Which solvable potential comes closest to the field of an exponential charge?

In the continuum in three dimensions, H = −½∇² + V(r) in atomic units, with V(r) = −1/r + (1/r + 0.02)e^(−0.04r). With n radial nodes, bound the levels (n = 0, ℓ = 3), (n = 1, ℓ = 2), (n = 2, ℓ = 1) and (n = 2, ℓ = 3) by pointwise comparison with solvable potentials. Errors, in brackets, are relative to the binding energy.

Bounds are rounded outwards (lower ones down, upper ones up); bounds on U − W may have an extra margin. Errors and the gap come from the printed numbers.

Let U be V plus the centrifugal term. If U − W ≥ c everywhere, min–max puts each level above c plus W's level, and U − W ≤ c puts it below. Each c is proved in interval arithmetic, for rounded parameters. Only some of the forms tried are listed. On each side the last is the best, leaving aside any that barely improves on a simpler one. Errors are measured from the middle of the node count's interval.

For n = 0, ℓ = 3, U = −1/r + (1/r + 0.02)e^(−0.04r) + 6/r², and a validated node count gives −0.0108921 < E < −0.0108920.
- The Coulomb form, W = ½[s(s − 1)/r² − b/r], has the level ½[−b²/(2n + 2s)²]. With s = 4 and b = 0.642: W = 6/r² − 0.321/r and U − W ≥ −0.008167, tightest at r ≈ 50. Adding ½[−(0.642/8)²] ≈ −0.003220 gives E ≥ −0.01139 (4.6%).
- The Pöschl–Teller form, W = ½[α²s(s − 1)/sinh²(αr) − α²b(b + 1) sech²(αr)], has the level ½[−α²(b − s − 2n)²] if b > s + 2n. With α = 0.014, s = 3.86 and b = 10.2: W = 0.0010818808/sinh²(0.014r) − 0.01119552 sech²(0.014r) and U − W ≥ −0.0069723, tightest at r ≈ 36. Adding ½[−(0.014·6.34)²] ≈ −0.0039392 gives E ≥ −0.010912 (0.18%).
- From below, the search found no gain from moving s away from 4 in the Coulomb form.
- The oscillator form, W = ½[s(s − 1)/r² + b²r²], has the level ½[b(4n + 2s + 1)]. With s = 4 and b = 0.00152: W = 6/r² + 0.0000011552r² and U − W ≤ −0.017444, tightest at r ≈ 54. Adding ½[0.00152·9] ≈ 0.006840 gives E ≤ −0.01060 (2.7%).
- Kratzer, with s = 7.8 and b = 2.31: W = 26.52/r² − 1.155/r and U − W ≤ 0.00031, tightest at r ≈ 48 and 260. Adding ½[−(2.31/15.6)²] ≈ −0.010963 gives E ≤ −0.01065 (2.2%).
- The trigonometric Rosen–Morse form, W = ½[s(s − 1)α²/sin²(αr) − bα cot(αr)], has the level ½[−b²/(2n + 2s)² + α²(n + s)²] inside a wall at π/α. With α = 0.016, s = 5.3 and b = 0.84: W = 0.00291712/sin²(0.016r) − 0.00672 cot(0.016r) and U − W ≤ −0.0113136, tightest at r ≈ 37 and 64. Adding ½[0.0848² − (0.84/10.6)²] ≈ 0.00045561 gives E ≤ −0.010857 (0.32%).
The gap is 0.50%. This is how far the two best curves lie from U:
r | 28 | 39 | 53 | 69 | 87
probability inside r | 2% | 14% | 49% | 85% | 98%
Pöschl–Teller, below | 0.0000360 | 0.0000023 | 0.0000119 | 0.0000149 | 0.0000998
trigonometric Rosen–Morse, above | 0.0001335 | 0.0000029 | 0.0000123 | 0.0000073 | 0.0002156

For n = 1, ℓ = 2, U = −1/r + (1/r + 0.02)e^(−0.04r) + 3/r², and a validated node count gives −0.0099139 < E < −0.0099138.
- Coulomb, with s = 3 and b = 0.642: W = 3/r² − 0.321/r and U − W ≥ −0.008167, tightest at r ≈ 50. Adding ½[−(0.642/8)²] ≈ −0.003220 gives E ≥ −0.01139 (15%).
- Pöschl–Teller, with α = 0.014, s = 2.9 and b = 10.5: W = 0.00053998/sinh²(0.014r) − 0.0118335 sech²(0.014r) and U − W ≥ −0.0068833, tightest at r ≈ 75. Adding ½[−(0.014·5.6)²] ≈ −0.0030733 gives E ≥ −0.009957 (0.44%).
- Oscillator, with s = 3 and b = 0.00135: W = 3/r² + 0.00000091125r² and U − W ≤ −0.016603, tightest at r ≈ 63. Adding ½[0.00135·11] ≈ 0.007425 gives E ≤ −0.00917 (7.5%).
- Kratzer, with s = 7.34 and b = 2.3: W = 23.2678/r² − 1.15/r and U − W ≤ 0.000316, tightest at r ≈ 48 and 270. Adding ½[−(2.3/16.68)²] ≈ −0.009507 gives E ≤ −0.00919 (7.3%).
- Trigonometric Rosen–Morse, with α = 0.016, s = 4.33 and b = 0.76: W = 0.0018456192/sin²(0.016r) − 0.00608 cot(0.016r) and U − W ≤ −0.010892, tightest at r ≈ 27 and 78. Adding ½[0.08528² − (0.76/10.66)²] ≈ 0.001095 gives E ≤ −0.00979 (1.2%).

For n = 2, ℓ = 1, U = −1/r + (1/r + 0.02)e^(−0.04r) + 1/r², and a validated node count gives −0.0089860 < E < −0.0089859.
- Coulomb, with s = 2 and b = 0.642: W = 1/r² − 0.321/r and U − W ≥ −0.008167, tightest at r ≈ 50. Adding ½[−(0.642/8)²] ≈ −0.003220 gives E ≥ −0.01139 (27%).
- Pöschl–Teller, with α = 0.014, s = 1.95 and b = 10.8: W = 0.000181545/sinh²(0.014r) − 0.01248912 sech²(0.014r) and U − W ≥ −0.0067751, tightest at r ≈ 16 and 83. Adding ½[−(0.014·4.85)²] ≈ −0.0023052 gives E ≥ −0.009081 (1.1%).
- Oscillator, with s = 2 and b = 0.00117: W = 1/r² + 0.00000068445r² and U − W ≤ −0.015523, tightest at r ≈ 75. Adding ½[0.00117·13] ≈ 0.007605 gives E ≤ −0.00791 (12%).
- Pöschl–Teller, with α = 0.0086, s = 2 and b = 21.1: W = 0.00007396/sinh²(0.0086r) − 0.0172441438 sech²(0.0086r) and U − W ≤ 0.000248, tightest at r ≈ 66. Adding ½[−(0.0086·15.1)²] ≈ −0.008432 gives E ≤ −0.00818 (9.0%).
- Trigonometric Rosen–Morse, with α = 0.016, s = 3.38 and b = 0.661: W = 0.0010296832/sin²(0.016r) − 0.005288 cot(0.016r) and U − W ≤ −0.010488, tightest at r ≈ 21 and 91. Adding ½[0.08608² − (0.661/10.76)²] ≈ 0.001818 gives E ≤ −0.00867 (3.5%).

For n = 2, ℓ = 3, U = −1/r + (1/r + 0.02)e^(−0.04r) + 6/r², and a validated node count gives −0.0070075 < E < −0.0070074.
- Coulomb, with s = 4 and b = 1.04: W = 6/r² − 0.52/r and U − W ≥ −0.004774, tightest at r ≈ 69. Adding ½[−(1.04/12)²] ≈ −0.003756 gives E ≥ −0.00853 (22%).
- Pöschl–Teller, with α = 0.012, s = 3.84 and b = 12.7: W = 0.0007852032/sinh²(0.012r) − 0.01252728 sech²(0.012r) and U − W ≥ −0.0053833, tightest at r ≈ 110. Adding ½[−(0.012·4.86)²] ≈ −0.0017006 gives E ≥ −0.007084 (1.1%).
- Oscillator, with s = 4 and b = 0.00089: W = 6/r² + 0.00000039605r² and U − W ≤ −0.013408, tightest at r ≈ 98. Adding ½[0.00089·17] ≈ 0.007565 gives E ≤ −0.00584 (17%).
- Kratzer, with s = 8.09 and b = 2.41: W = 28.67905/r² − 1.205/r and U − W ≤ 0.000468, tightest at r ≈ 54 and 210. Adding ½[−(2.41/20.18)²] ≈ −0.007131 gives E ≤ −0.00666 (5.0%).
- Trigonometric Rosen–Morse, with α = 0.0087, s = 6.12 and b = 1.38: W = 0.001185850368/sin²(0.0087r) − 0.006003 cot(0.0087r) and U − W ≤ −0.005776, tightest at r ≈ 36 and 120. Adding ½[0.070644² − (1.38/16.24)²] ≈ −0.001115 gives E ≤ −0.00689 (1.7%).

By these comparisons, the step from (n = 0, ℓ = 3) up to (n = 1, ℓ = 2) is between 0.00090 and 0.00113, which proves their order.